Temple and Schur bounds for Cu₅ as a strip of 3 edge-sharing triangles

All 5 sites are Cu²⁺ (s = 1/2). H = Σ J Sᵢ·Sⱼ over 7 bonds (model values, cm⁻¹):
J = 10 on 1–2, 2–3, 3–4, 4–5
J = −10 on 1–3, 3–5
J = −8 on 2–4
Bound E(S), the lowest energy of total spin S, and find the ground state's spin.

Bounds are rounded outwards (lower ones down, upper ones up), and the squared elements w and the terms of Schur's sum are rounded up. Errors and differences come from the printed numbers.

With S(…) summing spins, H is H₀ = −10 S(1,5)·S₃ − 8 S₂·S₄ + 10 S(1,3,5)·S(2,4) plus V = −10 S₁·S₄ − 10 S₂·S₅. If S(1,5), S(1,3,5) and S(2,4) have spins a, b and c, H₀ has Kambe's levels ε = 5 a(a+1) − 10 b(b+1) − 9 c(c+1) + 5 S(S+1) + 9.75. Piece by piece,
  −10 S₁·S₄ ≥ −10×(1/2)×(1/2) = −2.5
  −10 S₂·S₅ ≥ −10×(1/2)×(1/2) = −2.5
So V ≥ −2.5 − 2.5 = −5.

By Weyl, a sector's nth level is at least its nth ε − 5; ρ is this bound for n = 2. Its first Kambe state has ⟨H⟩ = η ≥ E, where each bond of V adds J × projection factors × the dot product of the groups it joins. V's squared elements w to other states follow from 6j symbols, and only nonzero ones are listed. Temple gives E ≥ η − Σw/(ρ − η) if η < ρ. The Schur complement gives E ≥ L if L < ρ and Σ w/(ε − 5 − L) ≤ η − L.

S = 1/2, 5 multiplets: (a, b, c) = (1, 3/2, 1) at ε = −32, (0, 1/2, 1) at −12, (1, 1/2, 1) at −2, (0, 1/2, 0) at 6, …
  η = −32 − 10×(1/3)×(1/2)×(−5/2) − 10×(1/2)×(1/3)×(−5/2) = −71/3, between −23.667 and −23.666, and ρ = −17.
  To (1, 1/2, 1) at −2: w = (−10 − 10)²×1/72 < 5.556
  To (0, 1/2, 0) at 6: w = (−10 − 10)²×1/8 = 50
  Temple: E ≥ −23.667 − 55.556/6.666 ≥ −32.01.
  Schur: L = −25.83 works, as 5.556/18.83 + 50/26.83 ≤ 0.296 + 1.864 = 2.16 ≤ 2.163.

S = 3/2, 4 multiplets: (a, b, c) = (1, 3/2, 1) at ε = −17, (1, 3/2, 0) at 1, (0, 1/2, 1) at 3, (1, 1/2, 1) at 13.
  η = −17 − 10×(1/3)×(1/2)×(−1) − 10×(1/2)×(1/3)×(−1) = −41/3, between −13.6667 and −13.6666, and ρ = −4.
  To (1, 1/2, 1) at 13: w = (−10 − 10)²×5/144 < 13.889
  Temple: E ≥ −13.6667 − 13.889/9.6666 ≥ −15.11.
  Schur: L = −14.29 works, as 13.889/22.29 ≤ 0.6232 ≤ 0.6233.

Diagonalization certifies −25.31502 ≤ E(1/2) ≤ −25.31501. Errors from that upper end, relative to η − E ≈ −23.666 + 25.31501 = 1.64901, with Schur and Ritz keeping the lowest Kambe states exactly:
  Weyl: ≥ −37 (709%)
  Temple: ≥ −32.01 (406%)
  1 to 2 states: ≥ −25.83 (31%), ≤ −23.666 (100%)
  3 states: ≥ −25.59 (17%), ≤ −23.86 (88%)
  4 states: ≥ −25.31502 (<0.01%), ≤ −25.31501 (<0.01%)

For other spins Weyl gives E(5/2) ≥ 3 from (1, 3/2, 1). So S = 1/2 is lowest, by between −14.29 + 25.31501 = 11.02501 and −13.6666 + 25.31502 = 11.64842 cm⁻¹.